A one-dimensional cluster A₃B₃ with contact forces

The real line holds three bosons A of mass 2 and three bosons B of mass 1. H = Σpᵢ²/2mᵢ + Σgᵢⱼδ(xᵢ − xⱼ) over 15 pairs (ħ = 1), where g(AA) = −3, g(AB) = −3 and g(BB) = −2. Is A₃B₃ stable, and where is the bottom E of its spectrum?

Decimal bounds, including those on the margin of stability, are rounded outwards (lower ones down, upper ones up). Percentages come from the printed bounds.

A pair of reduced mass μ has the cusp exp(−κ|x|), with κ = −μg: κ(AA) = 3 × 1 = 3, κ(AB) = 3 × 2/3 = 2 and κ(BB) = 2 × 1/2 = 1. So A₂ is bound at −½ × 3 × 3 = −9/2, AB is bound at −½ × 2 × 3 = −3 and B₂ is bound at −½ × 1 × 2 = −1.

Hall–Post: the internal kinetic energy is the sum of the pairs' relative ones with weights (mᵢ + mⱼ)/9, and each weight divides that pair's energy. That gives E ≥ −3 × (9/2)/(4/9) − 9 × 3/(1/3) − 3 × 1/(2/9) = −999/8 = −124.8750.

Barta: E is at least the least Hψ/ψ of any positive ψ. The product ψ of the 15 cusps cancels every δ, and decays in each gap at the rate a = Σκ of the pairs spanning it. With vᵢ = −∂ᵢ ln ψ/mᵢ, the ten orderings up to reflection have
ordering | a | v | Hψ/ψ = −Σ½mv² | probability, rounded to sum to 1
AAABBB | 12, 18, 18, 14, 8 | −6, −3, 0, 4, 6, 8 | −103 | 0.0964
AABABB | 12, 18, 18, 14, 8 | −6, −3, 0, 2, 6, 8 | −99 | 0.0964
AABBAB | 12, 18, 18, 16, 8 | −6, −3, 0, 2, 4, 8 | −95 | 0.0844
AABBBA | 12, 18, 18, 16, 12 | −6, −3, 0, 2, 4, 6 | −91 | 0.0562
ABAABB | 12, 16, 18, 14, 8 | −6, −4, −1, 2, 6, 8 | −99 | 0.1085
ABABAB | 12, 16, 18, 16, 8 | −6, −4, −1, 2, 4, 8 | −95 | 0.0949
ABABBA | 12, 16, 18, 16, 12 | −6, −4, −1, 2, 4, 6 | −91 | 0.0633
ABBAAB | 12, 16, 18, 16, 8 | −6, −4, −2, 1, 4, 8 | −95 | 0.0949
BAAABB | 8, 16, 18, 14, 8 | −8, −4, −1, 2, 6, 8 | −103 | 0.1627
BAABAB | 8, 16, 18, 16, 8 | −8, −4, −1, 2, 4, 8 | −99 | 0.1423
The least value, in AAABBB and BAAABB, proves E ≥ −103. The probabilities go as 1/Πa, and averaging with their unrounded values gives E ≤ −390269/3983 ≤ −97.9836.

The v need not be a gradient. Squaring ∂ᵢ + mᵢvᵢ proves E ≥ −max Σ½mv² whenever the separation speeds of two neighbours, before and after their exchange, add up to at least −2g: 6 for AA, 6 for AB and 4 for BB. The optimum rounds to this, with v reversed and negated in mirror images.
ordering | v | Σ½mv²
AAABBB | −5.91, −2.91, 0.09, 3.81, 5.81, 7.81 | 98.03845
AABABB | −6.01, −3.01, −0.06, 2.22, 5.85, 7.85 | 98.0329
AABBAB | −6.09, −3.09, −0.06, 1.94, 4.31, 7.88 | 98.1431
AABBBA | −6.15, −3.15, −0.05, 1.95, 3.95, 6.38 | 98.15315
ABAABB | −6.13, −3.92, −0.87, 2.13, 5.83, 7.83 | 98.2028
ABABAB | −6.2, −3.94, −0.97, 1.94, 4.24, 7.86 | 97.8919
ABABBA | −6.27, −3.95, −1.05, 1.95, 3.95, 6.33 | 97.98805
ABBAAB | −6.27, −3.94, −1.94, 1.15, 4.15, 7.83 | 98.15595
BAAABB | −7.76, −3.97, −0.97, 2.03, 5.79, 7.79 | 98.0356
BAABAB | −7.81, −4.07, −1.07, 1.93, 4.17, 7.84 | 98.192
In BAAABB, for instance, BA has 3.79 + 2.21 = 6 with ABAABB, AA has 2 × 3 = 6, AB has 3.76 + 2.24 = 6 with BAABAB and BB has 2 × 2 = 4. Hence E ≥ −98.2028.

For an upper bound, let the rate in a gap depend freely on the two groups that it separates: a = 12.2 for A–A₂B₃, 7.9 for B–A₃B₂, 18.1 for A₂–AB₃, 16.1 for AB–A₂B₂, 13.7 for B₂–A₃B, 17.7 for A₃–B₃ and 18.1 for A₂B–AB₂.
ordering | probability, rounded to sum to 1 | v | Σ½mv² | contacts Σga
AAABBB | 0.0993 | −6.1, −2.95, 0.2, 4, 5.8, 7.9 | 102.0 | −36.6 − 54.3 − 53.1 − 27.4 − 15.8 = −187.2
AABABB | 0.0971 | −6.1, −2.95, 0, 2.2, 5.8, 7.9 | 98.78 | −36.6 − 54.3 − 54.3 − 41.1 − 15.8 = −202.1
AABBAB | 0.0827 | −6.1, −2.95, 0, 2, 4.1, 7.9 | 95.93 | −36.6 − 54.3 − 36.2 − 48.3 − 23.7 = −199.1
AABBBA | 0.0535 | −6.1, −2.95, 0, 2, 3.9, 6.1 | 92.73 | −36.6 − 54.3 − 36.2 − 32.2 − 36.6 = −195.9
ABAABB | 0.1092 | −6.1, −3.9, −1, 2.2, 5.8, 7.9 | 98.68 | −36.6 − 48.3 − 54.3 − 41.1 − 15.8 = −196.1
ABABAB | 0.0929 | −6.1, −3.9, −1, 2, 4.1, 7.9 | 95.83 | −36.6 − 48.3 − 54.3 − 48.3 − 23.7 = −211.2
ABABBA | 0.0602 | −6.1, −3.9, −1, 2, 3.9, 6.1 | 92.63 | −36.6 − 48.3 − 54.3 − 32.2 − 36.6 = −208
ABBAAB | 0.0929 | −6.1, −3.9, −2, 1, 4.1, 7.9 | 95.83 | −36.6 − 32.2 − 54.3 − 48.3 − 23.7 = −195.1
BAAABB | 0.1687 | −7.9, −4.1, −1, 2.2, 5.8, 7.9 | 101.9 | −23.7 − 48.3 − 54.3 − 41.1 − 15.8 = −183.2
BAABAB | 0.1435 | −7.9, −4.1, −1, 2, 4.1, 7.9 | 99.03 | −23.7 − 48.3 − 54.3 − 48.3 − 23.7 = −198.3
The unrounded entries give E ≤ −98.0354, and sums of 3, 8 and 24 such functions, which lack in–out correlation between identical particles, give −98.0483, −98.0507 and −98.0522 (0.80 s).

Against E ≤ −98.0522, relative gaps are 27% for Hall–Post, 5.0% for Barta and 0.035% for the unrounded v, whose bound is −98.0865 (30 ms). Uncertified, the optimum's multipliers (and the trial state) give probability 0.173 (0.170) to BAAABB, 0.146 (0.145) to BAABAB and 0.110 (0.109) to ABAABB, the trial state's three likeliest orderings, while ⟨δ⟩ is 5.78 (5.80) for AA, 4.53 (4.52) for AB and 3.63 (3.62) for BB.

The same bound on the fragments gives thresholds of at least −63.6971 for B + A₃B₂, at least −48.8742 for A + A₂B₃, at least −38.3302 for B₂ + A₃B, at least −31.4060 for AB + A₂B₂, −47/2 for A₂ + AB₃, at least −22.9456 for A₂B + AB₂ and −22 for A₃ + B₃. So A₃B₃ is stable, by at least 34.3551, or about 35% of |E|.